Positive kernels for the spin-½ chain with Heisenberg couplings 2/(r² + 1) and short-range Heisenberg bonds

Each site n ∈ ℤ has a spin Sₙ of length ½ (ħ = 1), and

H = Σₙ Σᵣ J(r) Sₙ·Sₙ₊ᵣ + Σₙ [−0.5 Sₙ·Sₙ₊₁],

with J(r) = 2/(r² + 1) for every r ≥ 1. Bound the ground-state energy per site, e, with no cut-off on the range.

Bounds are rounded outwards (lower ones down, upper ones up), and each term of a lower bound, such as the self-energy, is rounded down. Gaps and percentages come from the printed numbers.

For a block of ℓ adjacent spins with total spin T, let Q(ℓ) = T² ≥ 0. Summed over positions, it holds each pair at distance r < ℓ with weight 2(ℓ − r), and each Sₙ² with weight ℓ. Since J = 1, 2/5, 1/5, 2/17, 1/13, 2/37, … is convex, the numbers a(ℓ) = [J(ℓ − 1) − 2J(ℓ) + J(ℓ + 1)]/2 are positive: a(4) = 23/1105, a(5) = 73/8177, a(6) ≈ 0.00441, a(7) ≈ 0.00241, …. Per site, the sum of a(ℓ)Q(ℓ) over ℓ ≥ 4 is ½G(0) Sₙ² + Σᵣ G(r) Sₙ·Sₙ₊ᵣ, where G equals J for r ≥ 3 and continues inwards along a straight line, G(2) = 24/85, G(1) = 31/85 and G(0) = 38/85. G is called a positive kernel because this operator is nonnegative. Odd blocks have half-integer spin and Q ≥ 3/4, so it is even at least (3/4)[a(5) + a(7) + …] ≥ 0.0099.

Taking that operator out of H leaves J − G = 54/85 at r = 1 and 2/17 at r = 2, the short-range terms, and the self-energy −(19/85) Sₙ² = −57/340. Apart from that constant, this is the sum of the translates of

K = (23/340) (S₁·S₂ + S₂·S₃) + (2/17) S₁·S₃,

and so at least K's lowest level per site. The sectors of K begin at −3/34 ≈ −0.08824 for total spin ½ (2 multiplets) and 43/680 ≈ 0.063 for 3/2 (1). So e ≥ −0.0883 − 0.1677 + 0.0099 = −0.2461.

A matrix-product state of bond dimension 24, with blocks of over 49 spins bounded piecewise by Cauchy–Schwarz, gives e ≤ −0.1915. It has ⟨Q(4)⟩ = 0.78, ⟨Q(5)⟩ = 0.82, ⟨Q(6)⟩ = 0.83, ⟨Q(7)⟩ = 0.82 and ⟨Q(12)⟩ = 0.82. Its Σ a(ℓ)[⟨Q(ℓ)⟩ − min Q(ℓ)] over 4 ≤ ℓ ≤ 49 is 0.023, which is 42% of the gap from −0.1915 down to −0.2461.

Using only blocks with ℓ ≥ 6 gives G(0), …, G(4) ≈ 0.1913, 0.1684, 0.1455, 0.1227, 0.09979, so J − G ≈ 0.8316, 0.2545, 0.0773, 0.0179. Sharing each remaining term unevenly among its copies on five spins gives

K = 0.05 S₁·S₂ + 0.1158 S₂·S₃ + 0.1158 S₃·S₄ + 0.05 S₄·S₅ + 0.1 S₁·S₃ + 0.0545 S₂·S₄ + 0.1 S₃·S₅ + 0.03865 S₁·S₄ + 0.03865 S₂·S₅ + 0.0179 S₁·S₅.

The sectors of K begin at −0.13785 for total spin ½, −0.100 for 3/2 and 6813/40000 ≈ 0.170 for 5/2. So e ≥ −0.1379 − 0.0718 (self-energy) + 0.0032 (odd blocks) − 0.0001 (rounding of the couplings) = −0.2066.

Below, couplings that fit in a cluster are bounded by minimizing over density matrices with equal left and right marginals. The longer ones are each set to their least value, −0.75 J(r), or absorbed in a kernel that equals J at those distances. It is the straight line, or an optimized one that may hold any squares of weighted sums of 25 adjacent spins and reweight the odd blocks. A gap is the distance to −0.1915 as a fraction of |e| ≈ 0.1915.

spins | ΣJ beyond the cluster | bond by bond | gap | straight line | gap | optimized | gap | its time
3 | 0.75 | −0.866 | 352% | −0.246 | 28% | −0.239 | 25% | 0.07 s
4 | 0.55 | −0.716 | 274% | −0.246 | 28% | −0.239 | 25% | 0.08 s
5 | 0.44 | −0.532 | 178% | −0.206 | 7.6% | −0.202 | 5.5% | 0.08 s
6 | 0.36 | −0.493 | 157% | −0.2002 | 4.5% | −0.1979 | 3.3% | 0.1 s
7 | 0.30 | −0.432 | 126% | −0.1952 | 1.9% | −0.1941 | 1.4% | 0.3 s
8 | 0.26 | −0.407 | 113% | −0.1952 | 1.9% | −0.1941 | 1.4% | 0.2 s
9 | 0.23 | −0.372 | 94% | −0.1935 | 1.0% | −0.1928 | 0.68% | 0.5 s
10 | 0.21 | −0.359 | 87% | −0.1933 | 0.94% | −0.1927 | 0.63% | 4 s

Altogether −0.1927 ≤ e ≤ −0.1915. The lower bound comes from the table's optimized entry for ten spins, by a separate certificate that is not printed. On ten spins the optimized kernel leaves a gap of 0.0012, 140 times smaller than the 0.1675 from bounding far bonds one by one. The kernels there, and the uncertified means of Sₙ·Sₙ₊ᵣ, are:

r | J | straight-line G | optimized G | mean with the optimized G | in the trial state
0 | – | 0.054 | 0.061 | – | –
1 | 1.0 | 0.050 | 0.060 | −0.251 | −0.277
2 | 0.40 | 0.047 | 0.057 | −0.210 | −0.167
3 | 0.20 | 0.044 | 0.054 | 0.081 | 0.054
4 | 0.12 | 0.040 | 0.049 | 0.030 | 0.037
5 | 0.077 | 0.037 | 0.044 | −0.050 | −0.018
6 | 0.054 | 0.033 | 0.039 | 0.030 | −0.009
7 | 0.040 | 0.030 | 0.034 | 0.081 | 0.003
8 | 0.031 | 0.027 | 0.029 | −0.210 | 0.003
9 | 0.024 | 0.023 | 0.024 | −0.251 | −0.002